Order of two Bloch levels at Γ in a body-centred orthorhombic lattice with space group Ibca

A particle in the infinite continuum has H = −∇² + V, with

V = C₁ + C₂
C₁ = cos x sin y sin 2z
C₂ = sin x sin 2y cos z

The coordinates are the phases bᵢ·r of the conventional cell's reciprocal basis, so ∇² = ∂x² + 1.5∂y² + 0.5∂z², with energies in units of ħ²b₁²/2m. Reciprocal vectors G = (h, j, l) have integer entries with h + j + l even, and |G|² = h² + 1.5j² + 0.5l².

At Bloch vector k = (0, 0, 0), sector A is even under (x, y, z) → (x, y + π, −z), and odd under (−x, y, z + π) and (x + π, −y, z). Sector B is even under (−x, y, z + π), and odd under (x + π, −y, z) and (x, y + π, −z). Bound their lowest levels, E_A and E_B, and Δ = E_B − E_A.

Bounds are rounded outwards (lower ones down, upper ones up), and each term in a sum's upper bound is rounded up. Percentages and bounds on Δ come from the printed numbers.

Term by term V ≥ −(1×1 + 1×1) = −2, and subdividing the cell proves V ≥ v = −1.09.

Sector A has symmetrized waves of kinetic energy 1.5, 2, 4.5, …, of which seven are needed.

function | kinetic energy t | mean square
f₁ = cos x cos z | 1.5 | 1/4
f₂ = sin y sin z | 2 | 1/4
f₃ = cos 2x sin y sin z | 6 | 1/8
f₄ = sin y sin 3z | 6 | 1/4
f₅ = sin 2x sin 2y | 10 | 1/4
f₆ = cos 2x sin y sin 3z | 10 | 1/8
f₇ = sin 2x sin 2y cos 2z | 12 | 1/8

C₁f₁ = (1/4) f₂ + (1/4) f₃ + (1/4) f₄ + (1/4) f₆
C₂f₁ = (1/4) f₅ + (1/4) f₇
Vf₁ = 0.25 f₂ + 0.25 f₃ + 0.25 f₄ + 0.25 f₅ + 0.25 f₆ + 0.25 f₇

So f₁ has energy θ = 1.5, and squared couplings (after normalization) w₂ = 0.25² = 0.0625, w₃ = 0.25²/2 = 0.03125, w₄ = 0.25² = 0.0625, w₅ = 0.25² = 0.0625, w₆ = 0.25²/2 = 0.03125 and w₇ = 0.25²/2 = 0.03125. W = V − v is nonnegative with mean 1.09 in f₁, so Cauchy–Schwarz gives W ≥ |Wf₁⟩⟨Wf₁|/⟨f₁, Wf₁⟩ (Aronszajn). This rank-one term lifts the lowest level of −∇² + v from 0.41 to at least E, for any E between that and the next level, 0.91, at which Σ w/(t + v − E) ≤ 1.09²/(E − 0.41) − 1.09. At E = 0.86 the left side is 0.0625/0.05 + 0.09375/4.05 + 0.09375/8.05 + 0.03125/10.05 ≤ 1.250 + 0.024 + 0.012 + 0.004 = 1.290 and the right is at least 1.55, so E_A ≥ 0.86. V averages 0 in f₂, so f₁ + u f₂ has energy (1.5 + 0.5 u + 2 u²)/(1 + u²), and u = −0.41 gives E_A ≤ 1.40.

Sector B starts at t = 1.5, 2.5, 4.5, …, of which five are needed.

function | t | mean square
g₁ = sin x sin z | 1.5 | 1/4
g₂ = sin 2x sin y cos z | 6 | 1/8
g₃ = sin 2y sin 2z | 8 | 1/4
g₄ = sin 2x sin y cos 3z | 10 | 1/8
g₅ = cos 2x sin 2y sin 2z | 12 | 1/8

C₁g₁ = (1/4) g₂ − (1/4) g₄
C₂g₁ = (1/4) g₃ − (1/4) g₅
Vg₁ = 0.25 g₂ + 0.25 g₃ − 0.25 g₄ − 0.25 g₅

Here θ = 1.5, and w₂ = 0.25²/2 = 0.03125, w₃ = 0.25² = 0.0625, w₄ = 0.25²/2 = 0.03125 and w₅ = 0.25²/2 = 0.03125. Now W has mean 1.09, and E = 1.409 lies between 0.41 and 1.41. The sum is 0.03125/3.501 + 0.0625/5.501 + 0.03125/7.501 + 0.03125/9.501 ≤ 0.0090 + 0.0114 + 0.0042 + 0.0033 = 0.0279, against 1.09²/0.999 − 1.09 ≥ 0.0992, so E_B ≥ 1.409. V averages 0 in g₃, so g₁ + u g₃ has energy (1.5 + 0.5 u + 8 u²)/(1 + u²), and u = −0.038 gives E_B ≤ 1.491.

So far 0.009 ≤ Δ ≤ 0.631, which already puts A lower. Now let P project on a sector's n functions of least kinetic energy, listed above or not. Ritz's upper bound ignores the rest. Schur's lower bound keeps the couplings to them, but lowers V to −1.09 among them. Aronszajn's lowers W = V + 1.09 ≥ 0 to WP(PWP)⁻¹PW, and also bounds the second level, which Temple's inequality needs.

sector | n | Ritz (upper) | Schur | Aronszajn | Temple | (upper − best lower)/splitting | time
A | 1 | 1.50 | 0.81 | 0.86 | −3.57 | 555% | 5 ms
A | 3 | 1.395 | 1.353 | 1.355 | 1.074 | 35% | 4 ms
A | 7 | 1.374 | 1.359 | 1.359 | 1.203 | 13% | 5 ms
A | 16 | 1.36158 | 1.36113 | 1.36114 | 1.35257 | 0.38% | 5 ms
A | 36 | 1.3611735 | 1.3611682 | 1.3611683 | 1.3609751 | 0.0045% | 9 ms
A | 88 | 1.36116848 | 1.36116846 | 1.36116846 | 1.36116785 | 1.7×10⁻⁵% | 23 ms
B | 1 | 1.500 | 1.409 | 1.409 | no bound | 79% | 9 ms
B | 3 | 1.500 | 1.471 | 1.472 | 1.338 | 24% | 8 ms
B | 7 | 1.4832 | 1.4756 | 1.4757 | 1.4202 | 6.5% | 14 ms
B | 16 | 1.476555 | 1.476513 | 1.476513 | 1.475862 | 0.036% | 15 ms
B | 36 | 1.4765236 | 1.4765156 | 1.4765156 | 1.4763231 | 0.0069% | 18 ms
B | 86 | 1.47651596 | 1.47651595 | 1.47651595 | 1.47651588 | 8.7×10⁻⁶% | 41 ms

Hence 0.11534747 ≤ Δ ≤ 0.11534750, and A is lower. Among all the levels at this k (uncertified), E_A is band 3 and E_B is band 5.

First-order perturbation theory gives Δ = 0, missing the splitting. Second order gives 1.5 − 0.0625/0.5 − 0.09375/4.5 − 0.09375/8.5 − 0.03125/10.5 ≈ 1.34016 for A, which is provably too low, by about 18% of |Δ|. For B it gives 1.5 − 0.03125/4.5 − 0.0625/6.5 − 0.03125/8.5 − 0.03125/10.5 ≈ 1.47679, which is provably too high, by about 0.24% of |Δ|.

Against E_A ≈ 1.36117, at n = 7 the Ritz value, 1.37387, is 0.01270 too high and the Schur bound, 1.35951, is 0.00166 too low. The omitted part of the state has mean kinetic energy 11 and mean potential −0.1 (uncertified), where the bound assumes −1.09. Giving every omitted function the least of their kinetic energies, 9.5, makes the Schur bound 1.35724, which multiplies its error by 2.4. Using the floor −2 instead makes the Schur bound 1.35767, which multiplies its error by 2.1.